One qubit and three modes with transverse and longitudinal coupling

With Pauli matrices X, Y, Z and untruncated oscillators a, b and c, in units of a's quantum,
H = 0.5Z + a†a + 1.5b†b + c†c + 0.8X(a + a†) + 0.4Z(b + b†) + X(c + c†).
Bound the ground energy E from below, by sums of squares and by constraints on the ground state's moments.

Bounds are rounded outwards (lower ones down, upper ones up). Gaps and percentages come from the printed numbers, unless stated otherwise.

H is real and commutes with Z(−1)^(a†a + c†c). A Ritz state with up to 16 quanta gives E ≤ −1.73512, which is S ≈ 1.24 below the uncoupled level at −0.500. Dropping the squares A†A with A = 0.8X + a, 1.5A†A with A = (4/15)Z + b and A†A with A = X + c leaves −131/75 + 0.5Z, so E ≥ −2.2467, a gap of 0.41 S.

Any other squares A†A may be dropped too, if what remains acts on the qubit alone. Letting A combine a, a†, b, b†, c, c† and qubit operators of the same symmetry gives −1.9396, closing 60% of that gap. Further terms in A, the best pair first, with the runners-up in brackets:
iYb and iYb†: −1.8671, 74% closed (in their place, the pair with Zc would reach about −1.8715 and that with iYc −1.8797).
Zc and Zc†: −1.8000, 87% closed (in their place, the pair with Za would reach about −1.8123 and that with Xb −1.8663).
Za and Za†: −1.7838, 90% closed (in their place, the pair with Xb would reach about −1.7971 and that with Xa −1.8000).

Pruned and rounded, such a certificate is H = R + Σ Qᵢⱼvᵢ†vⱼ, with Q positive semidefinite and given by its lower triangle:
v = (X, iY, a, a†, c, c†, iYb, iYb†, Zc, Zc†),
Q = [1.583; −0.269, 0.144; 0.727, −0.054, 0.971; 0.073, −0.054, 0, 0.029; 0.887, −0.11, −0.021, 0.006, 0.945; 0.042, −0.038, −0.006, 0.021, −0.008, 0.02; −0.257, −0.024, −0.005, −0.069, −0.002, −0.082, 1.485; −0.143, 0.024, −0.069, −0.005, −0.082, −0.002, 0, 0.015; 0.022, 0.013, 0.026, −0.007, 0.019, −0.006, −0.004, −0.002, 0.005; −0.05, 0.058, 0.007, −0.026, 0.006, −0.019, 0.002, 0.004, 0.008, 0.03].
Expanding reproduces H's terms with oscillators, for example:
Xa: 0.727 + 0.073 = 0.8
Zb: 0.257 + 0.143 = 0.4
Xc: 0.887 + 0.042 + 0.013 + 0.058 = 1
a†a: 0.971 + 0.029 = 1
b†b: 1.485 + 0.015 = 1.5
c†c: 0.945 + 0.02 + 0.005 + 0.03 = 1
b: −0.024 + 0.024 = 0
iYa: 0.054 − 0.054 = 0
iYc: −0.022 − 0.05 + 0.11 − 0.038 = 0
ac: −0.006 + 0.006 = 0
What remains is R = −1.821, so E ≥ −1.821. This short version closes 83% of the first gap.

Allowing every A that is linear in the oscillators is the same as minimizing ⟨H⟩ over moments of degree 2 with all ⟨A†A⟩ ≥ 0, and gives −1.7837. An eigenstate also has ⟨[H, O]⟩ = 0, which that optimum violates. Of the most violated cases, these four gain most, with shares from unrounded bounds:
[H, Xc] = −1 − Xc + iYc + 0.8i(Ybc + Yb†c) has the mean 0.099. Imposed alone, it closes 15% of what is left.
[H, Xa] = −0.8 − Xa + iYa + 0.8i(Yab + Yb†a) has the mean 0.079. Imposed alone, it closes 8.5% of what is left.
[H, iYc] = −Z + Xc − iYc − 1.6(Zac + Za†c) + 0.8(Xbc + Xb†c) − 2(Zc² + Zc†c) has the mean 0.085. Imposed alone, it closes under 1% of what is left.
[H, iYa] = −0.8Z + Xa − iYa − 1.6(Za² + Za†a) + 0.8(Xab + Xb†a) − 2(Zac + Zc†a) has the mean 0.068. Imposed alone, it closes under 1% of what is left.
A ground state has ⟨O†[H, O]⟩ ≥ 0 as well, since O cannot lower its energy. The cases that limit the fourth moments are
O = a²: ⟨1.6Xa†²a + 2a†²a²⟩ ≤ 0.
O = ab: ⟨0.4Za†b†a + 0.8Xa†b†b + 2.5a†b†ab⟩ ≤ 0.
O = ac: ⟨Xa†c†a + 0.8Xa†c†c + 2a†c†ac⟩ ≤ 0.
O = b²: ⟨0.8Zb†²b + 3b†²b²⟩ ≤ 0.
O = bc: ⟨Xb†c†b + 0.4Zb†c†c + 2.5b†c†bc⟩ ≤ 0.
O = c²: ⟨2Xc†²c + 2c†²c²⟩ ≤ 0.

In the table O runs over the products whose commutator fits the degree, and ⟨Oᵢ†[H, Oⱼ]⟩ is a positive matrix.
constraints | moments | lower bound | gap/S | time
degree 2: squares | 31 | −1.7837 | 0.039 | 10 ms
and [H, O] | 31 | −1.7528 | 0.014 | 10 ms
and O†[H, O] | 31 | −1.7528 | 0.014 | 30 ms
degree 4: squares alone | 219 | −1.7837 | 0.039 | 0.2 s
and O†[H, O] for O = a², ab, ac, b², bc, c² | 219 | −1.7434 | 0.0067 | 0.1 s
and [H, O] | 219 | −1.7376 | 0.0020 | 0.1 s
and O†[H, O] | 219 | −1.73523* | 8.9e-5 | 0.3 s
*Proved, but the solver was too inaccurate to tell whether these constraints give more.
Squares of degree 4 alone gain nothing, as their quartic terms cannot cancel. The solver's residuals are bounded with the ground state's ‖aᵏψ‖ ≤ 0.8ᵏ, ‖bᵏψ‖ ≤ (4/15)ᵏ and ‖cᵏψ‖ ≤ 1, which follow from taking those powers for O. Maximizing ⟨H⟩ under the last row's constraints gives E ≤ −1.717 with no trial state.

With ⟨H⟩ held below the Ritz bound, the sixth row encloses these moments of the equal mixture of ground states:
moment | first row's optimum (uncertified) | proved
⟨Z⟩ | −0.311 | [−0.28, −0.24]
⟨Xa⟩ | −0.734 | [−0.73, −0.70]
⟨Zb⟩ | −0.082 | [−0.078, −0.072]
⟨Xc⟩ | −0.917 | [−0.91, −0.88]
⟨a²⟩ | 0.587 | [0.56, 0.58]
⟨a†a⟩ | 0.557 | [0.52, 0.55]
⟨b†b⟩ | 0.012 | [0.008, 0.013]
⟨c†c⟩ | 0.870 | [0.82, 0.86]